Casimir bounds for spins 1/2 on a 10-site fragment of the square lattice

All 10 sites have spin s = 1/2. H = Σ J Sᵢ·Sⱼ over 11 bonds:
J = 2 on 3–5, 5–6, 6–7
J = 1 on 1–2, 1–3, 2–4, 3–4, 7–8, 7–9, 8–10, 9–10
Bound E₀, the lowest of its 1024 energies, by splitting H into solvable pieces.

Bounds are rounded outwards (lower ones down, upper ones up). Gaps, the slack and its shares come from the printed numbers.

If H is a sum of pieces, E₀ is at least the sum of their lowest eigenvalues. S(A) sums the spins on the sites A, so S(A)² = Σ s(s+1) + 2Σ Sᵢ·Sⱼ. Two such spins of sizes a and b, coupled to c (written a ⊗ b → c), have S(A)·S(B) = [c(c+1) − a(a+1) − b(b+1)]/2. Images are under the 8 symmetries generated by (8 9), (1 4) and (1 8)(2 10)(3 7)(4 9)(5 6).

Minimizing each bond, E₀ ≥ −8×(1/2)×(1/2 + 1) − 3×2×(1/2)×(1/2 + 1) = −10.5. That would need S₃·S(1,4,5) = −3×0.75 = −2.25, below its minimum −1.25.

A star is a site with some of its neighbours. A linear program shares the couplings among stars:
  S₃·S(1,4,5) ≥ −(1/2)×(3/2 + 1) = −1.25; likewise S₇·S(6,8,9)
  S₂·S(1,4) ≥ −(1/2)×(1 + 1) = −1; likewise S₁₀·S(8,9)
  S₅·S(3,6) ≥ −(1/2)×(1 + 1) = −1; likewise S₆·S(5,7)
Pairs in several pieces get their full J: 2×1 = 2 on 3–5, 5–6 (and pairs equivalent by symmetry). So E₀ ≥ −2×1.25 − 2×1 − 2×1 = −6.5. Bicliques such as S(1,4)·S(2,3) gain nothing.

Any state's mean energy bounds E₀ from above. A collinear state with 2, 3, 6, 8, 9 down satisfies every bond and gives −3×0.5 − 8×0.25 = −3.5. In a coupled state Sᵢ acts as gᵢS(A) (projection theorem), with g = 1 at first. Joining A to B adds the energy K times the product S(A)·S(B), where K = Σ J gᵢgⱼ over the bonds between them:
  Align S(1,4) to 1: g = 1/2.
  Align S(8,9) to 1: g = 1/2.
  S(1,4) with S₂, 1 ⊗ 1/2 → 1/2: product (0.75 − 2 − 0.75)/2 = −1, K = 2×1×(1/2) = 1, energy −1; g scales by (2 − 1)/0.75 = 4/3 and −1/3.
  S(1,2,4) with S₅, 1/2 ⊗ 1/2 → 1: product (2 − 0.75 − 0.75)/2 = 0.25, K = 0, energy 0; g scales by 1/2 and 1/2.
  S(8,9) with S₁₀, 1 ⊗ 1/2 → 1/2: product (0.75 − 2 − 0.75)/2 = −1, K = 2×1×(1/2) = 1, energy −1; g scales by (2 − 1)/0.75 = 4/3 and −1/3.
  S(1,2,4,5) with S₃, 1 ⊗ 1/2 → 1/2: product (0.75 − 2 − 0.75)/2 = −1, K = 2×1×(1/3) + 2×(1/2) = 5/3, energy −5/3; g scales by (2 − 1)/0.75 = 4/3 and −1/3.
  S₆ with S(8,9,10), 1/2 ⊗ 1/2 → 1: product (2 − 0.75 − 0.75)/2 = 0.25, K = 0, energy 0; g scales by 1/2 and 1/2.
  S(1…5) with S(6,8,9,10), 1/2 ⊗ 1 → 1/2: product (0.75 − 0.75 − 2)/2 = −1, K = 2×(1/2)×(2/3) = 2/3, energy −2/3; g scales by (0.75 − 1)/0.75 = −1/3 and 4/3.
  S(1…6,8,9,10) with S₇, 1/2 ⊗ 1/2 → 0: product (0 − 0.75 − 0.75)/2 = −0.75, K = 2×(2/3) + 2×1×(4/9) = 20/9, energy −5/3.
So E₀ ≤ −2×1 − 2×5/3 − 2/3 = −6, with S = 0.

method | certified E₀ | relative gap to −6.1554
11 bonds | ≥ −10.5000 | 71%
+ 16 stars | ≥ −6.5000 | 5.6%
+ 2 bicliques | ≥ −6.5000 | 5.6%
+ mixtures of S(A)², S(B)², S(A)·S(B) (0.2 s) | ≥ −6.5000 | 5.6%
SDP, ⟨O†O⟩ ≥ 0 for O linear in the spins (17 moments, <0.1 s) | ≥ −10.5001 | 71%
SDP, O quadratic (175 moments, <0.1 s) | ≥ −6.1575 | 0.034%
collinear | ≤ −3.5000 | 43%
coupled | ≤ −6.0000 | 2.5%
diagonalization (blocks ≤ 90, <0.1 s) | −6.1555 to −6.1554 | 0

Uncertified ⟨Sᵢ·Sⱼ⟩, averaged over images, in the ground state (coupled state in brackets): −0.498 (−0.500) on 1–2, −0.400 (−0.333) on 1–3, −0.386 (−0.500) on 3–5, −0.510 (−0.333) on 5–6. The last split's slack, −6.1554 + 6.5 = 0.3446, divides among its pieces by how far their means in that state (from unrounded correlations) exceed their minima:
piece | mean | minimum | share with images
S₅·S(3,6) | −0.896 | −1 | 60%
S₃·S(1,4,5) | −1.186 | −1.25 | 37%
S₂·S(1,4) | −0.9955 | −1 | 3%

Diagonalization finds S = 0 for the ground state. It puts other total spins, led by 1, above −5.6867, so at least 0.4687 higher.